Bosons at fillings 1/2, 2 and 20 of the lowest Landau level, with Yukawa repulsion and a contact force

Spinless bosons on the infinite plane are confined to the lowest Landau level, with ν particles per flux quantum. Lengths are in magnetic lengths. The pair potential is v(r) = 0.5 exp(−0.6r)/r, with transform v̂(k) = 0.5 × 2π/√(k² + 0.36). A contact force adds the pseudopotential V₀ = 1. We bound ε, the least interaction energy per particle less the uniform mean field, in this projected model.

Bounds are rounded outwards: lower ones and their terms down, and upper ones (the trial states' energies) up. Gaps and percentages come from the printed numbers.

The guiding centres Rⱼ have a structure factor s = ⟨|Σⱼ exp(ik·Rⱼ)|²⟩/N ≥ 0, averaged over angles and without the mean density's peak. Write x = k² and [f] = ∫s f exp(−x/2) dx. A particle has on average aₘ = 2ν − 2(−1)ᵐ + [Lₘ] ≥ 0 partners of relative angular momentum m, with Laguerre's Lₘ(x). The statistics make aₘ = 0 for odd m. With U = 1 + v̂/(4π), ε = ε₀ + [U]/2, where ε₀ = −½∫U exp(−x/2) dx = −1.2058, rounded down. Since s ≥ 0, any W ≤ U has [W] ≤ [U]. A certificate is a W whose moment the constraints bound from below. Interval arithmetic proves each inequality for all x > 0.

ν = 1/2.
W = 1.16L₀ + 0.02L₁ = 1.18 − 0.02x ≤ U

x | 0.5 | 1 | 2 | 4 | 7 | 10 | 15
U | 1.270 | 1.214 | 1.163 | 1.120 | 1.092 | 1.078 | 1.064
W | 1.170 | 1.160 | 1.140 | 1.100 | 1.040 | 0.980 | 0.880

So [W] = 2.28 − 2.36ν + 1.16a₀, and ε ≥ −1.2058 + 0.5500 = −0.6558.

ν = 2.
W = −0.196L₁ + 0.025L₃ = −0.171 + 0.121x + 0.075x²/2 − 0.025x³/6 ≤ U

x | 0.5 | 1 | 2 | 4 | 7.4 | 10 | 15
U | 1.270 | 1.214 | 1.163 | 1.120 | 1.090 | 1.078 | 1.064
W | −0.102 | −0.017 | 0.188 | 0.646 | 1.089 | 0.622 | −3.981

So [W] = 0.342 + 0.342ν, and ε ≥ −1.206 + 0.513 = −0.693.

ν = 20. Use the same certificate.

So [W] = 0.342 + 0.342ν, and ε ≥ −1.206 + 3.591 = 2.385.

From above, a condensate with one vortex in each cell of area 2π has ε = νΣU(G²) exp(−G²/2), over nonzero reciprocal vectors. The triangular lattice's first shells, of six each, have G² = 4π/√3 times 1, 3 and 4, where U = 1.091, 1.053 and 1.046. The table sums all shells, unrounded. Laughlin's 1/p state has aₘ = 0 for m < p, so its energy is at most the largest that the constraints then allow.

State | ν = 1/2 | ν = 2 | ν = 20
triangular vortex lattice | 0.088 | 0.35 | 3.49
square vortex lattice | 0.099 | 0.40 | 3.96
Laughlin fluid | −0.596 (1/2) | – | –
domains of Laughlin's 1/2 and a vortex lattice | – | 0.63 (lattice at ν = 9/4) | –

Optimized lower bounds follow, first from the pair constraints up to a given m, and last with one group of them left out.

Constraints | ν = 1/2 | ν = 2 | ν = 20 | Time
s ≥ 0 alone | −1.206 | −1.21 | −1.21 | –
m ≤ 1 | −0.646 | −1.21 | −1.21 | 0.02 s
m ≤ 3 | −0.646 | −0.70 | 2.38 | 0.03 s
m ≤ 5 | −0.645 | −0.66 | 2.47 | 0.04 s
m ≤ 7 | −0.645 | −0.66 | 2.47 | 0.05 s
m ≤ 11 | −0.645 | −0.65 | 2.48 | 0.07 s
m ≤ 15 | −0.645 | −0.65 | 2.48 | 0.09 s
m ≤ 19 | −0.645 | −0.65 | 2.48 | 0.1 s
m ≤ 19 without the statistics' zeros | −0.646 | −1.21 | −1.21 | –
m ≤ 19 without aₘ ≥ 0 | −0.945 | −0.69 | 2.44 | –

With gaps relative to |ε₀|:
At ν = 1/2, −0.645 ≤ ε ≤ −0.596 (4.1%).
At ν = 2, −0.65 ≤ ε ≤ 0.35 (83%).
At ν = 20, 2.48 ≤ ε ≤ 3.49 (84%).

The first amplitudes at the relaxations' optima are uncertified, and 0 means under 0.0005.

m | 0 | 2 | 4 | 6
pseudopotential Vₘ | 1.25 | 0.0320 | 0.0120 | 0.00589
ν = 1/2: aₘ with pair constraints | 0 | 1.58 | 5.18 | 0
ν = 2: aₘ with pair constraints | 3.03 | 13.55 | 0 | 12.36
in the best trial state | 4.64 | 12.26 | 0 | 17.14
ν = 20: aₘ with pair constraints | 44.77 | 123.97 | 0 | 165.88
in the best trial state | 46.38 | 122.63 | 0 | 171.42